Building a superpotential for a cored Dehnen halo, one function at a time

In the continuum in three dimensions, H = −½∇² + V(r) (ħ = 1, unit mass), with V(r) = −15(1 + 2r)/(1 + r)². Bound the lowest level E with ℓ = 2 and with ℓ = 4 by factorizing H. Errors are relative to the binding energy.

Bounds are rounded outwards (lower ones down, upper ones up). Errors come from the printed numbers, unless stated otherwise.

For ℓ = 2 and any φ(r), let A = d/dr − 3/r + φ. On reduced radial functions H = ½A†A + L, where L = V + ½(φ′ + 6φ/r − φ²), so E ≥ inf L (Barta), as A†A ≥ 0. If the solution of Au = 0 has a finite norm and energy, it gives the upper bound ⟨L⟩. Maximizing inf L is a convex problem. Of 27 candidate terms, each step adds the one that does best and can be rounded and proved in interval arithmetic, with near ties going to the shorter formula. A few of the others, picked by rank, are compared with it, using unrounded and uncertified optima. The tables give each step's bounds, L at a few radii, and the time to round and prove the lower bound. Errors are measured from the middle of the node count's interval.

1. Alone, r/√(1 + r²) leaves an error of 1.9%. Using r e^(−0.5r) instead would make it 1.4 times as large, and using r/(4 + r²) instead would make it 1.5 times as large. With φ = 2.4r/√(1 + r²), L = 8.4/√(1 + r²) − 2.88r²/(1 + r²) − 15/(1 + r)² − 30r/(1 + r)² − 1.2r²/(1 + r²)^(3/2) ≥ −7.4, tightest at r ≈ 1.6. Here u = r³ exp(−2.4√(1 + r²)).
2. Adding r/√(25 + r²) removes 69% of the error. That gain would be 99% as large with r e^(−0.2r), under 1% with 1/√r and under 1% with a constant. With φ = 1.87r/√(1 + r²) + 1.65r/√(25 + r²), L = 6.545/√(1 + r²) + 5.775/√(25 + r²) − 1.74845r²/(1 + r²) − 3.0855r²/√(25 + 26r² + r⁴) − 15/(1 + r)² − 30r/(1 + r)² − 1.36125r²/(25 + r²) − 0.935r²/(1 + r²)^(3/2) − 0.825r²/(25 + r²)^(3/2) ≥ −7.307, tightest at r ≈ 1.8. Here u = r³ exp(−1.65√(25 + r²) − 1.87√(1 + r²)).
3. Adding 1/r removes 36% of the error. That gain would be 102% as large with r e^(−4r²) (a longer formula, which leaves nearly the same error), 97% with a constant and 76% with r/√(0.25 + r²). With φ = 1.76r/√(1 + r²) + 1.81r/√(25 + r²) + 0.002/r, L = 0.004998/r² + 6.15648/√(1 + r²) + 6.33138/√(25 + r²) − 1.5488r²/(1 + r²) − 3.1856r²/√(25 + 26r² + r⁴) − 15/(1 + r)² − 30r/(1 + r)² − 1.63805r²/(25 + r²) − 0.88r²/(1 + r²)^(3/2) − 0.905r²/(25 + r²)^(3/2) ≥ −7.292, tightest at r ≈ 1.5.
4. Adding r e^(−0.5r) removes 98% of the error. That gain would be 98% as large with r/√(4 + r²). With φ = 0.98r/√(1 + r²) + 2.485r/√(25 + r²) + 0.0193/r + 0.6276r e^(−0.5r), φ′ = 0.98/(1 + r²)^(3/2) + 62.125/(25 + r²)^(3/2) − 0.0193/r² + 0.3138(2 − r)e^(−0.5r) and L ≥ −7.26536, tightest at r ≈ 1.4 and 2.4.
5. Adding r e^(−r) removes 72% of the error. That gain would be 39% as large with r e^(−0.04r²). The term 1/r drops out. With φ = 0.35r/√(1 + r²) + 3.258r/√(25 + r²) + 0.8213r e^(−0.5r) + 0.53057r e^(−r), φ′ = 0.35/(1 + r²)^(3/2) + 81.45/(25 + r²)^(3/2) + 0.41065(2 − r)e^(−0.5r) + 0.53057(1 − r)e^(−r) and L ≥ −7.26504, tightest at r ≈ 0.78, 1.4 and 2.4.

A validated node count gives −7.26491832 < E < −7.26491831.
step | lower | error | upper | error | L(0.6) | L(1.1) | L(1.6) | L(2.2) | L(3) | time
1 | −7.4 | 1.9% | −7.254 | 0.15% | −6.72 | −7.25 | −7.40 | −7.23 | −6.84 | 10 ms
2 | −7.307 | 0.58% | −7.26402 | 0.012% | −7.017 | −7.216 | −7.303 | −7.291 | −7.246 | 40 ms
3 | −7.292 | 0.37% | −7.26471 | 0.0029% | −7.171 | −7.265 | −7.289 | −7.248 | −7.203 | 80 ms
4 | −7.26536 | 0.0061% | −7.2649172 | 0.000015% | −7.26309 | −7.26493 | −7.26525 | −7.26527 | −7.26265 | 0.1 s
5 | −7.26504 | 0.0017% | −7.264918221 | 1.3×10⁻⁶% | −7.26397 | −7.26495 | −7.26501 | −7.26501 | −7.26412 | 0.1 s

Refitting without one term multiplies the final unrounded error by 7.1 (r/√(1 + r²)), 840 (r/√(25 + r²)), 280 (r e^(−0.5r)) and 230 (r e^(−r)). At step 5 the dual optimum (uncertified), the lowest-energy distribution that these terms can't rule out, puts probabilities 0.102, 0.604 and 0.294 at r ≈ 0.783, 1.44 and 2.38. Its ⟨r⟩ ≈ 1.65 and ⟨V⟩ ≈ −9.36 compare with the true 1.65 and −9.37.

For ℓ = 4, L = V + ½(φ′ + 10φ/r − φ²).

1. Alone, r/√(0.25 + r²) leaves an error of 2.8%. Using a constant instead would make it 1.1 times as large, and using r/(4 + r²) instead would make it 1.7 times as large. With φ = 2.1r/√(0.25 + r²), L = 11.55/√(0.25 + r²) − 2.205r²/(0.25 + r²) − 15/(1 + r)² − 30r/(1 + r)² − 1.05r²/(0.25 + r²)^(3/2) ≥ −5.34, tightest at r ≈ 2.4. Here u = r⁵ exp(−2.1√(0.25 + r²)).
2. Adding r e^(−0.2r) removes 96% of the error. That gain would be 99% as large with r/(25 + r²). With φ = 0.6r/√(0.25 + r²) + 0.969r e^(−0.2r), L = 5.3295e^(−0.2r) − 0.0969r e^(−0.2r) + 3.3/√(0.25 + r²) − 0.4694805r²e^(−0.4r) − 0.5814r²e^(−0.2r)/√(0.25 + r²) − 0.18r²/(0.25 + r²) − 15/(1 + r)² − 30r/(1 + r)² − 0.3r²/(0.25 + r²)^(3/2) ≥ −5.2001, tightest at r ≈ 3.0. Here u = r⁵ exp(−0.6√(0.25 + r²) + 24.225e^(−0.2r) + 4.845r e^(−0.2r)).
3. Adding r e^(−0.04r²) removes 60% of the error. That gain would be 49% as large with r/√(100 + r²). With φ = 0.58r/√(0.25 + r²) + 1.25r e^(−0.2r) − 0.206r e^(−0.04r²), φ′ = 1.16/(1 + 4r²)^(3/2) + 0.25(5 − r)e^(−0.2r) + 0.00824(2r² − 25)e^(−0.04r²) and L ≥ −5.1962, tightest at r ≈ 2.0 and 3.4.

A validated node count gives −5.1936057 < E < −5.1936056.
step | lower | error | upper | error | L(1) | L(1.9) | L(2.6) | L(3.3) | L(5) | time
1 | −5.34 | 2.8% | −5.172 | 0.42% | −3.43 | −5.24 | −5.32 | −5.17 | −4.67 | 20 ms
2 | −5.2001 | 0.13% | −5.19335 | 0.0049% | −5.1134 | −5.1972 | −5.1980 | −5.1975 | −5.034 | 30 ms
3 | −5.1962 | 0.050% | −5.193578 | 0.00053% | −5.062 | −5.1958 | −5.1951 | −5.1961 | −5.1661 | 60 ms

At step 3 the dual optimum (uncertified), the lowest-energy distribution that these terms can't rule out, puts probabilities 0.54 and 0.46 at r ≈ 1.96 and 3.39. Its ⟨r⟩ ≈ 2.62 and ⟨V⟩ ≈ −7.33 compare with the true 2.61 and −7.33.

These factorizations alone put the excitation energy between 2.0687 and 2.0715.